Certifying the spin gap of the dication of naphthalene in the Pariser–Parr–Pople model

The neutral parent is C₁₀H₈, with the SMILES c1ccc2ccccc2c1. Its 10 carbons, numbered in that order, have one π orbital each, and the 11 bonds are 1–2–…–10, 1–10 and 4–9. The Hamiltonian is H = −t Σ hᵢⱼ + U Σ nᵢ↑nᵢ↓ + Σ Vᵢⱼ(nᵢ − 1)(nⱼ − 1), where hᵢⱼ = Σσ (c†ᵢσ cⱼσ + h.c.) hops along a bond. Here t = 2.4 eV and U = 11.26 eV. The geometry is idealized as flat, with bonds of 1.4 Å and regular rings. The last sum has each pair of atoms once. At r Å apart, Vᵢⱼ is Ohno's form U/√(1 + (Ur/14.4)²) rounded to 0.01 eV, which at the shortest distances gives 7.59 eV at 1.40 Å, 5.25 eV at 2.425 Å and 4.68 eV at 2.80 Å.

For eight π electrons in this finite lattice model, E(S) is the lowest energy with total spin S. Which spin lies lowest, and by how much?

Bounds are rounded outwards (lower ones down, upper ones up). Gaps and percentages come from the rounded numbers.

The Hückel levels are ±5.527, ±3.883, ±3.127, ±2.400 and ±1.483 eV, so eight free electrons close a shell below a gap of 0.917 eV. Atom by atom, the frontier orbitals are (0.41, 0.41, 0, −0.41, 0, 0.41, 0.41, 0, −0.41, 0) at −2.400 eV and (0.26, −0.26, −0.43, 0, 0.43, 0.26, −0.26, −0.43, 0, 0.43) at −1.483 eV. The table has the first four of the five possible spins.

S | multiplets | free electrons | E(S) ≤ (Lanczos vector)
0 | 13,860 | −29.87 | −21.104
1 | 20,790 | −28.96 | −20.290
2 | 8,250 | −24.35 | −16.246
3 | 1,155 | −18.06 | −11.826

The trial states suggest Δ = E(1) − E(0) ≈ 0.814 eV, but a positive lower bound on Δ needs a lower bound on E(1) above −21.104 eV. We minimize ⟨H⟩ over moments for which ⟨A†B⟩ is a positive semidefinite matrix, and verify the dual solution in interval arithmetic. The sector enters as ⟨A†Z⟩ = 0 for Z = Σnᵢ − 8 and the total Sᶻ − S and S⁺, which annihilate a multiplet's top state. Moments are averaged over the four permutations of the atoms that preserve H. Rung 0 draws A and B from 1, cᵢσ, nᵢ, nᵢ↑nᵢ↓, cᵢ↑cᵢ↓ and the spins Sᵢ, and each later rung adds a family, all together with adjoints, spin-rotated images and i ↔ j.

rung | added | moments | seconds | E(0) ≥ | E(1) ≥ | Δ ≥ | Δ ≤
0 | – | 104 and 183 | 0.2 | −28.028 | −27.407 | −6.303 | 7.738
1 | nᵢ↓cᵢ↑ on the 10 atoms | 142 and 259 | 0.2 | −26.159 | −25.192 | −4.088 | 5.869
2 | c†c and cc on all 45 pairs (the D, Q and G conditions) | 864 and 2179 | 57 | −21.539 | −20.668 | 0.436 | 1.249
3 | Sᶻᵢcⱼ↑ + S⁻ᵢcⱼ↓ on the 11 bonds | 966 and 2383 | 59 | −21.538 | −20.667 | 0.437 | 1.248
4 | nᵢcⱼ↑ on the 11 bonds | 1157 and 2772 | 78 | −21.517 | −20.656 | 0.448 | 1.227
5 | c†ⱼ↓cᵢ↑cᵢ↓ on the 11 bonds | 1430 and 3318 | 85 | −21.476 | −20.632 | 0.472 | 1.186
6 | Sᶻᵢcₖ↑ + S⁻ᵢcₖ↓ on the 14 pairs i, k two bonds apart | 1878 and 4271 | 122 | −21.444 | −20.619 | 0.485 | 1.154

Rung 2 is the first to prove Δ > 0, and the last bracket is 82% as wide as the expected gap. For the other spins, rung 2 without the condition on S⁺ gives E(S) ≥ −16.674 eV for all S ≥ 2. So the ground state is a singlet, and these bounds put every other spin at least 0.485 eV higher. The differences of each rung's two lower bounds, 0.967, 0.871, 0.871, 0.861, 0.844 and 0.825 eV from rung 1 on, are only estimates. At rung 2, a rotation-invariant mixture with only ⟨S²⟩ ≥ 2 has 864 moments and gives E(1) ≥ −20.983 eV, a loss of 0.315 eV. Keeping Sᶻ = 1 but dropping the condition on S⁺ gives −20.676 eV, a loss of 0.008 eV.

Some uncertified moments at rung 6, beside the symmetry-averaged trial states', are:

moment | S = 0, optimum | S = 0, trial | S = 1, optimum | S = 1, trial
⟨Sᶻ₁⟩ | 0.000 | 0.000 | 0.126 | 0.128
⟨Sᶻ₃⟩ | 0.000 | 0.000 | 0.092 | 0.090
⟨Sᶻ₄⟩ | 0.000 | 0.000 | 0.064 | 0.065
⟨h₁₂⟩ | 1.371 | 1.426 | 0.953 | 0.947
⟨h₁,₁₀⟩ | 0.966 | 0.956 | 1.126 | 1.147
⟨h₃₄⟩ | 1.062 | 1.072 | 1.083 | 1.103
⟨h₄₉⟩ | 0.968 | 0.993 | 0.702 | 0.678
electrons per orbital at −3.883 | 1.919 | 1.936 | 1.888 | 1.894
electrons per orbital at −3.127 | 1.846 | 1.854 | 1.862 | 1.910
electrons per orbital at −2.400 | 1.863 | 1.926 | 1.067 | 1.043
electrons per orbital at −1.483 | 0.220 | 0.159 | 1.013 | 1.017

For the plain Hubbard model on the same graph, in units of t, the first rungs give these lower bounds on Δ.

model | E(0) ≤ | E(1) ≤ | difference | rung 1 | rung 2 | rung 3
Hubbard, U = 1t | −10.953 | −10.692 | 0.261 | 0.091 | 0.236 | 0.238
Hubbard, U = 2t | −9.751 | −9.566 | 0.185 | −0.330 | 0.073 | 0.085
Hubbard, U = 4t | −8.069 | −7.962 | 0.107 | −1.064 | −0.304 | −0.233